Extinction rate of a population with threshold infection, pair annihilation and coalescence

Each site of an infinite chain is empty (0) or holds a particle (1). Strings of adjacent sites change as follows:
1 → 0 at rate 1
100 → 110, 001 → 011 and 101 → 111 at rate 0.5 each
11 → 00 at rate 0.75
11 → 10 and 11 → 01 at rate 1 each
Bound the gap α above the empty state: the supremum of the rates at which the mean particle number decays exponentially from every finite start.

Bounds are rounded outwards (lower ones down, upper ones up). The percentage width comes from the printed bounds.

Let [w] count the occurrences of a pattern w, with * for any site, and let a prime denote the expected rate of change. Empty sites can be eliminated, as in [10] = [1] − [11]. Then
[1]′ = −4.5[11] − 0.5[1*1] + 0.5[111]
[11]′ = [1] − 5.75[11] − 3.5[111]
[111]′ = [11] + 0.5[1*1] − 10[111] − 3.5[1111]

Lower bounds. These equations need not close. It is enough to find a combination F, at least a multiple of the particle number, with F′ ≤ −γF in every finite configuration; then α ≥ γ.
- F = [1] has F′ = −4.5[11] − 0.5[1*1] + 0.5[111]. On the configurations 1, 11, 101, 111, 1001, 1011, 1101, 1111, −F′/F is 0, 2.25, 0.25, 3.00, 0, 1.67, 1.67, 3.38. In general −F′ = 4.5[11] + 0.5[101] ≥ 0, which does not show decay.
- F = 2[1] − [11] = [1] + [01] has F′ = −[1] − 3.25[11] − [1*1] + 4.5[111]. On the configurations 1, 11, 101, 111, 1001, 1011, 1101, 1111, −F′/F is 0.50, 1.75, 0.75, 1.50, 0.50, 1.45, 1.45, 1.35. In general −F′ − 0.5F = 0.25[11] + 3.5[011] + [101] ≥ 0, so α ≥ 0.5.
- F = 6[1] − 5[11] + 2[111] = 3[1] + [01] + 2[010] has F′ = −5[1] + 3.75[11] − 2[1*1] + 0.5[111] − 7[1111]. On the configurations 1, 11, 101, 111, 1001, 1011, 1101, 1111, −F′/F is 0.83, 0.89, 1.00, 0.90, 0.83, 1.02, 1.02, 1.44. In general −F′ − 0.83F = 0.02[1] + 0.32[11] + 2[101] + 0.08[0110] + 6.92[1111] ≥ 0, so α ≥ 0.83.

Upper bounds. Ending the process once its particles span more than 3 sites only speeds the decay. The shapes 1, 11, 101, 111 then have the generator G = [[−2,1,0,0], [4,−5.75,0,1], [2,0,−3.5,0.5], [1.5,4,3,−9.5]]. The vector f = (25, 26, 24, 25) has −Gf = (24, 24.5, 21.5, 24) ≤ 0.960f, so α ≤ 0.960. Widths 2, 4, 6, 9, 12 with f optimized give 1.14, 0.899, 0.8704, 0.86590, 0.865673 (the last in 4 s).

An F with F′ ≥ −γF likewise gives α ≤ γ. Linear programs over the patterns up to each length, verified in integers, give:
length | α ≥ | α ≤ | seconds
1 | none | 4.50 | 0.1
2 | 0.515 | 1.43 | 0.1
3 | 0.853 | 1.04 | 0.2
4 | 0.8639 | 0.915 | 0.2
5 | 0.86550 | 0.883 | 0.3
6 | 0.865630 | 0.8718 | 0.5
8 | 0.865650 | 0.86644 | 9

So 0.865650 ≤ α ≤ 0.865673, a width of 0.0027% of the upper bound. Of the lengths tried, 2 is the first to prove exponential extinction.